Adsorbed layer on the honeycomb lattice, with a hard core, V₃, V₄, V₅ and V₆

The infinite honeycomb lattice consists of the integer points (x, y) with x − y not divisible by 3, with metric R² = x² + xy + y². Each site has an occupation n = 0 or 1, and H = Σ V nᵢnⱼ, counting each pair once, with couplings labelled by symmetry class. No two particles may form a pair of class 1 or 2. The particles model adatoms on the threefold hollows of a close-packed layer, ignoring any lower symmetry of the substrate.

class | R² | example | pairs per site
1 | 1 | (1,0) to (0,1) | 3/2
2 | 3 | (2,0) to (0,1) | 3
3 | 4 | (−1,0) to (1,0) | 3/2
4 | 7 | (−2,0) to (0,1) | 3
5 | 9 | (−2,0) to (1,0) | 3
6 | 12 | (−2,0) to (0,2) | 3

Bound the least energy per site E₀ at each coverage θ from 0 to close packing, for (V₃, V₄, V₅, V₆) = (20, 10, −5, 4), (20, −1, 3, 8), (4, 1, 1, 1) and (5, 1, 3, 1).

With spatial averages θ = ⟨n⟩ and P = ⟨nᵢnⱼ⟩, the energy per site is E = (3/2)V₃P₃ + 3V₄P₄ + 3V₅P₅ + 3V₆P₆. An inequality that holds in every state of a small cluster can be averaged over all the cluster's symmetry images. That makes it a linear constraint on these moments in any configuration, periodic or not. Below, a, b, c, … are the values on a cluster's sites, in order, and brackets give the classes of their pairs. Coexisting domains of two structures attain the chord between their points (θ, E). Kanamori's method proves a chord to be E₀ by writing E minus the chord as a sum of nonnegative terms.

For (20, 10, −5, 4), E = 30P₃ + 30P₄ − 15P₅ + 12P₆. A search of periodic cells suggests these structures, with moments (θ, P₃, P₄, P₅, P₆):
I: the empty lattice; (0, 0, 0, 0, 0); E = 0
II: particles only at (0,1), with periods (3,0), (0,3) (6-site √3×√3 cell); (1/6, 0, 0, 1/6, 0); E = −5/2
III: particles only where 10x − y ≡ 1, 4, 26, 29 mod 30 (20-site cell); (1/5, 1/15, 1/30, 2/15, 0); E = 1
IV: particles only where 4x − y ≡ 1, 11 mod 12 (8-site cell); (1/4, 1/6, 1/12, 1/12, 1/12); E = 29/4

On the straight row a (−1,0), b (1,0), c (2,0) [bc excluded; ab in class 3; ac in 5], the integer N = b+c−a has ⟨N⟩ = θ and ⟨N²⟩ = 3θ − 2P₃ − 2P₅, so N(N−1) ≥ 0 gives L₁ = θ − P₃ − P₅ ≥ 0.
Chord I–II is exact, as E + 15θ = 15L₁ + 45P₃ + 30P₄ + 12P₆ ≥ 0.
On the 4-site cluster a (1,0), b (0,1), c (3,1), d (0,2) [ab, ad, bd excluded; ac, cd in 4; bc in 5], N = a+b−c+d has ⟨N⟩ = 2θ and ⟨N²⟩ = 4θ − 4P₄ − 2P₅, so N(N−1) ≥ 0 gives L₂ = θ − 2P₄ − P₅ ≥ 0.
On a (1,−1), b (1,0), c (2,0), d (−1,1), e (0,1), f (0,2) [ab, ac, ae, bc, bd, be, bf, ce, de, df, ef excluded; ad, cf in 3; af, cd in 4], N = a+b+c+d+e+f has ⟨N⟩ = 6θ and ⟨N²⟩ = 6θ + 4P₃ + 4P₄, so (N−1)(N−2) ≥ 0 gives L₃ = 1 − 6θ + 2P₃ + 2P₄ ≥ 0.
Chord II–III is exact, as E − (105θ − 20) = 10L₁ + 5L₂ + 20L₃ + 12P₆ ≥ 0.
On the centred triangle a (3,−2), b (−1,0), c (1,0), d (1,2) [ac, bc, cd in 3; ab, ad, bd in 6], N = a+b−c+d has ⟨N⟩ = 2θ and ⟨N²⟩ = 4θ − 6P₃ + 6P₆, so N(N−1) ≥ 0 gives L₄ = θ − 3P₃ + 3P₆ ≥ 0.
Chord III–IV is exact, as E − (125θ − 24) = 6L₁ + 9L₂ + 24L₃ + 4L₄ ≥ 0.
On a (1,−1), b (−1,0), c (2,0), d (0,2) [ab, ac excluded; cd in 3; ad, bd in 4; bc in 5], N = a+b+c−d has ⟨N⟩ = 2θ and ⟨N²⟩ = 4θ − 2P₃ − 4P₄ + 2P₅, so N(N−1) ≥ 0 gives L₅ = θ − P₃ − 2P₄ + P₅ ≥ 0.
Also 1/4 − θ = (1/4)L₁ + (1/4)L₃ + (1/4)L₅, so IV is close-packed.

So at chemical potential μ the ground state has θ = 1/6 for −15 < μ < 105 and θ = 1/5 for 105 < μ < 125. A linear program at fixed θ also bounds E₀, starting from the range that the one-site moment leaves each term alone (Fréchet's inequalities). The table gives its bound at the θ of II, III and IV as larger clusters are admitted, and the worst gap there, relative to |E| = 29/4 of IV.

θ | 1/6 | 1/5 | 1/4 | gap
each term alone (Fréchet) | −5/2 | −3 | −15/4 | 152%
plus L on ≤ 3 sites | −5/2 | −3 | −15/4 | 152%
plus L on ≤ 4 sites | −5/2 | −3 | −15/4 | 152%
plus L on ≤ 6 sites | −5/2 | 1 | 29/4 | 0

For (20, −1, 3, 8), E = 30P₃ − 3P₄ + 9P₅ + 24P₆. The candidates are:
I: θ = 0, E = 0
V: particles only where x − 2y ≡ 0 mod 7 (14-site √7×√7 cell); (1/7, 0, 1/14, 0, 0); E = −3/14
VI: particles only at (0,1), (1,3), with periods (3,−3), (3,3) (12-site cell); (1/6, 0, 1/18, 1/18, 0); E = 1/3
VII: particles only where 4x − y ≡ 1, 8 mod 15 (10-site cell); (1/5, 1/15, 1/15, 1/15, 0); E = 12/5
IV: θ = 1/4, E = 15/2

Chord I–V is exact, as E + (3/2)θ = (3/2)L₂ + 30P₃ + (21/2)P₅ + 24P₆ ≥ 0.
On a (3,−2), b (1,−1), c (−1,0), d (1,0), e (2,0), f (0,1), g (1,2), add these lines, whose means follow the arrows:
  −(a + b + c + d + e + f + g) → −7θ
  ad + cd + dg → 3P₃
  af + bg + ce → 3P₅
  ac + ag + cg → 3P₆
Over 22 allowed states the least sum is −1, so L₆ = 1 − 7θ + 3P₃ + 3P₅ + 3P₆ ≥ 0.
Chord V–VI is exact, as E − (23θ − 7/2) = (3/2)L₂ + (7/2)L₆ + (39/2)P₃ + (27/2)P₆ ≥ 0.
On a (1,0), b (2,0), c (−1,1), d (0,1), e (2,1), f (0,2), g (1,2), add:
  −(a + b + c + d + e + f + g) → −7θ
  ag + bf + de → 3P₃
  bc + cg → 2P₄
  ce → P₅
Over 14 allowed states the least sum is −1, so L₇ = 1 − 7θ + 3P₃ + 2P₄ + P₅ ≥ 0.
Chord VI–VII is exact, as E − (62θ − 10) = 8L₂ + (7/2)L₆ + (13/2)L₇ + (27/2)P₆ ≥ 0.
On a (0,−1), b (2,0), c (0,1), d (−2,2) [bc, cd excluded; ac in 3; ab, ad in 4; bd in 6], N = b+c+d−a has ⟨N⟩ = 2θ and ⟨N²⟩ = 4θ − 2P₃ − 4P₄ + 2P₆, so N(N−1) ≥ 0 gives L₈ = θ − P₃ − 2P₄ + P₆ ≥ 0.
Chord VII–IV is exact, as E − (102θ − 18) = 9L₂ + (9/2)L₄ + 18L₇ + (21/2)L₈ ≥ 0.
So θ = 1/7 for −3/2 < μ < 23, θ = 1/6 for 23 < μ < 62 and θ = 1/5 for 62 < μ < 102.

For (4, 1, 1, 1), E = 6P₃ + 3P₄ + 3P₅ + 3P₆. The candidates are:
I: θ = 0, E = 0
VIII: particles only where 4x − y ≡ 1, 17 mod 33 (22-site cell); (1/11, 0, 0, 0, 0); E = 0
IX: particles only where 4x − y ≡ 1, 17 mod 27 (18-site cell); (1/9, 0, 1/54, 0, 0); E = 1/18
VI: θ = 1/6, E = 1/3
VII: θ = 1/5, E = 4/5
IV: θ = 1/4, E = 7/4

Chord I–VIII is exact, as E = 6P₃ + 3P₄ + 3P₅ + 3P₆ ≥ 0.
On a (2,−2), b (3,−2), c (0,−1), d (1,−1), e (3,−1), f (4,−1), g (1,0), k (2,0), l (4,0), m (−1,1), o (0,1), p (2,1), r (3,1), s (0,2), t (1,2), u (3,2), v (1,3), add:
  −(c + m + u + v) − 2(d + e + g + k + o + p + r + s + t) → −22θ
  2(co + de + dm + er + gt + ks + op + rv + tu) + ak + kl → 20P₃
  2(dp + ds + eo + et + gr + rs) + af + ao + bc + bl + ck + fu + km + ku + kv + lt + mt + ov → 24P₄
  2(cs + dt + es + gv + mp + or + su) + bo + br + ce + df + eu + ft → 20P₅
  2(cp + dr + gu + mv) + bt + em + ev + fo → 12P₆
  ct + ou − (bm + fv) → 0, in a further class 7, with R² = 13
  dv + mr − (bu + cf) → 0, in a further class 8, with R² = 16
  cr + du − (bv + fm) → 0, in a further class 9, with R² = 19
  2(cv + mu) − (au + av + cl + lm) → 0, in a further class 10, with R² = 21
Over 349 allowed states the least sum is −2, so L₉ = 1 − 11θ + 10P₃ + 12P₄ + 10P₅ + 6P₆ ≥ 0.
Chord VIII–IX is exact, as E − ((11/4)θ − 1/4) = (1/4)L₉ + (7/2)P₃ + (1/2)P₅ + (3/2)P₆ ≥ 0.
On a (2,−2), b (0,−1), c (1,−1), d (3,−1), e (1,0), f (2,0), g (−1,1), k (0,1), l (2,1), m (0,2), add:
  −(a + b + c + d + e + f + g + k + l + m) → −10θ
  af + bk + cd + cg + fm + kl → 6P₃
  ak + bf + cl + cm + dk + fg → 6P₄
  ag + al + bd + bm + dm + gl → 6P₅
  am + bl + dg → 3P₆
Over 43 allowed states the least sum is −1, so L₁₀ = 1 − 10θ + 6P₃ + 6P₄ + 6P₅ + 3P₆ ≥ 0.
Chord IX–VI is exact, as E − (5θ − 1/2) = (1/2)L₁₀ + 3P₃ + (3/2)P₆ ≥ 0.
Chord VI–VII is exact, as E − (14θ − 2) = (1/2)L₆ + (3/2)L₇ + (3/2)P₆ ≥ 0.
Chord VII–IV is exact, as E − (19θ − 3) = (1/2)L₄ + 3L₇ + (3/2)L₈ ≥ 0.
So θ = 1/11 for 0 < μ < 11/4, θ = 1/9 for 11/4 < μ < 5, θ = 1/6 for 5 < μ < 14 and θ = 1/5 for 14 < μ < 19. At θ = 1/4 the linear program's bound, with Fréchet's inequalities always kept, drops from 7/4 to 3/2 without L₄. No other single L matters there.

For (5, 1, 3, 1), E = (15/2)P₃ + 3P₄ + 9P₅ + 3P₆. The candidates are:
I: θ = 0, E = 0
VIII: θ = 1/11, E = 0
IX: θ = 1/9, E = 1/18
V: θ = 1/7, E = 3/14
X: particles only where 4x − y ≡ 1, 8 mod 18 (12-site cell); (1/6, 0, 1/12, 0, 1/18); E = 5/12
IV: θ = 1/4, E = 5/2

Chord I–VIII is exact, as E = (15/2)P₃ + 3P₄ + 9P₅ + 3P₆ ≥ 0.
Chord VIII–IX is exact, as E − ((11/4)θ − 1/4) = (1/4)L₉ + 5P₃ + (13/2)P₅ + (3/2)P₆ ≥ 0.
Chord IX–V is exact, as E − (5θ − 1/2) = (1/2)L₁₀ + (9/2)P₃ + 6P₅ + (3/2)P₆ ≥ 0.
Chord V–X is exact, as E − ((17/2)θ − 1) = (3/2)L₂ + L₁₀ + (3/2)P₃ + (9/2)P₅ ≥ 0.
On the centred hexagon a (2,−2), b (0,−1), c (3,−1), d (1,0), e (−1,1), f (2,1), g (0,2), add:
  −(a + b + c + d + e + f + g) → −7θ
  ae + af + bc + bg + cg + ef → 6P₅
  ag + bf + ce → 3P₆
Over 19 allowed states the least sum is −1, so L₁₁ = 1 − 7θ + 6P₅ + 3P₆ ≥ 0.
Chord X–IV is exact, as E − (25θ − 15/4) = (1/2)L₂ + (3/4)L₅ + (11/4)L₇ + L₁₁ ≥ 0.
So θ = 1/11 for 0 < μ < 11/4, θ = 1/9 for 11/4 < μ < 5, θ = 1/7 for 5 < μ < 17/2 and θ = 1/6 for 17/2 < μ < 25. At θ = 1/4 the linear program's bound drops from 5/2 to 19/8 without L₅ and 19/8 without L₁₁. No other single L matters there.

The searches whose results were kept took 0.5 s, with candidate clusters and inequalities already listed.